Quantum bond vibrations in a C₂₂H₁₆ skeleton with four six-membered rings

In a Su–Schrieffer–Heeger model without Coulomb terms, 22 π electrons in all, each of spin ½, move on 22 carbon atoms, bonded along 1–2–3–4–5–6–7–8–9–10–11–12–13–14–5, 1–22–21–4, 8–13, 11–15–16–17–18–19–20–15. The one-electron matrix h has −t on each of the 25 bonds, and each t is the coordinate of its own untruncated oscillator, with the potential (t − 1)²/κ and the quantum ω. In units of an unstrained bond's hopping, κ = 0.8 and ω = 0.05. Enclose the ground energy E, counted from the free oscillators' zero-point energy.

Bounds are rounded outwards (lower ones down, upper ones up), and both terms of a bond's energy are rounded so as to lower it. The tables' gaps come from the printed numbers.

At t = 1, det(x + h) = (x − 1)³(x + 1)³(x² − 2)(x³ − 4x − 2)(x³ − 4x + 2)(x⁸ − 12x⁶ + 45x⁴ − 56x² + 18). The occupied Hückel levels are −2.423, −2.214, −2.030, −1.675, −1.414, −1.231, −1.000, −1.000, −1.000, −0.700, −0.539, which before rounding give −30.456. A Lewis structure that doubles 1–22, 2–3, 4–21, 5–14, 6–7, 8–13, 9–10, 11–12, 15–20, 16–17, 18–19, at t = 1.8, gives E ≤ −11·2.8 = −30.8.

At any geometry the electrons' energy is at least −tr|X|, with X = h − μ, and tr|X| ≤ tr(A + XA⁻¹X)/2 for every matrix A > 0. That is quadratic in the t's, so H lies above a set of softened harmonic oscillators. For μ = 0 and a diagonal A, each atom adds −A/2. A bond gains −ct², with c the mean of 1/A on its two atoms, and its ground energy is −c/(1 − κc) + (ω/2)(√(1 − κc) − 1).
A = 2.3, as in McClelland's bound, gives E ≥ −22·1.15 − 25(0.6667 + 0.0049) = −42.09. Better, take A = 2.2 on the 16 atoms with two bonds and 2.6 on the six atoms with three bonds:
ten bonds of type 2–2: c = 5/11, 1 − κc = 7/11, energy −0.7143 − 0.0051
twelve bonds of type 2–3: c = 60/143, 1 − κc = 95/143, energy −0.6316 − 0.0047
three bonds of type 3–3: c = 5/13, 1 − κc = 9/13, energy −0.5556 − 0.0042
So E ≥ −(16·2.2 + 6·2.6)/2 − 10·0.7194 − 12·0.6363 − 3·0.5598 = −41.909.

From above, relaxing the bonds to t = 1 + κp, with p the bond order, moves the levels to −3.53, −3.26, −3.05, −2.53, −2.07, −1.80, −1.54, −1.54, −1.54, −1.09, −0.91, at an elastic cost of 7.649. From the unrounded levels, that determinant gives E ≤ −38.074, and mixing in states with one phonon and one electron–hole pair gives E ≤ −38.116 (30 ms). The unrounded levels' HOMO–LUMO gap goes from 1.078 to 1.825. The tables give upper minus lower bound relative to the upper bound's gain over Hückel, here 7.660. The choice A = |X|, with μ at the Fermi level, makes the inequality exact at one geometry. At the relaxed one its diagonal is 2.02, 2.05, 1.99, 2.30, 2.28, 1.99, 1.98, 2.29, 1.98, 1.99, 2.28, 1.90, 2.33, 1.90, 2.30, 1.99, 2.05, 2.02, 2.05, 1.99, 1.99, 2.05. The first two rows are worked above, and each later bound is a separate certificate with a full matrix A.
A | E ≥ | gap
a number | −42.09 | 52%
by number of bonds | −41.909 | 50%
|X| with every t ≈ 1.49 | −38.369 | 3.3%
|X| at the relaxed geometry | −38.240 | 1.6%
optimized (20 ms) | −38.239 | 1.6%

At the relaxed geometry the comparison potential touches the true one and is convex, so for classical nuclei that geometry is the global minimum (to 10⁻⁶ in energy). The optimized A leaves frequencies of 0.64 to 0.83 times ω. Against the determinant it loses 0.165, 0.39% of that in the potential's minimum and 99.61% in zero-point energy, while the phonon admixture gains 0.042. Uncertified:
bonds | Hückel p | relaxed t | mean t in the lower bound
1–2, 1–22, 17–18, 18–19 | 0.66 | 1.53 | 1.53
2–3, 16–17, 19–20, 21–22 | 0.68 | 1.54 | 1.54
3–4, 4–21, 15–16, 15–20 | 0.62 | 1.50 | 1.50
4–5, 11–15 | 0.37 | 1.25 | 1.26
5–6, 10–11, 12–13, 13–14 | 0.56 | 1.43 | 1.43
5–14, 11–12 | 0.67 | 1.57 | 1.57
6–7, 9–10 | 0.73 | 1.61 | 1.61
7–8, 8–9 | 0.55 | 1.43 | 1.42
8–13 | 0.51 | 1.43 | 1.43

one change | range of relaxed t | E ≥, relaxed A | E ≥, optimized A | E ≤ | gap
ω = 0.03 | as above | −38.174 | −38.173 | −38.099 | 0.97%
ω = 0.3 | as above | −39.064 | −39.043 | −38.297 | 9.5%
ω = 0.5 | as above | −39.724 | −39.666 | −38.418 | 16%
ω = 1 | as above | −41.374 | −41.160 | −38.661 | 30%
κ = 0.1 | 1.04 to 1.07 | −31.431 | −31.431 | −31.412 | 2.0%
κ = 0.2 | 1.07 to 1.15 | −32.405 | −32.405 | −32.368 | 1.9%
κ = 0.3 | 1.11 to 1.22 | −33.378 | −33.378 | −33.325 | 1.8%
κ = 1.2 | 1.36 to 1.93 | −42.129 | −42.128 | −41.959 | 1.5%
κ = 1.5 | 1.42 to 2.18 | −45.049 | −45.047 | −44.848 | 1.4%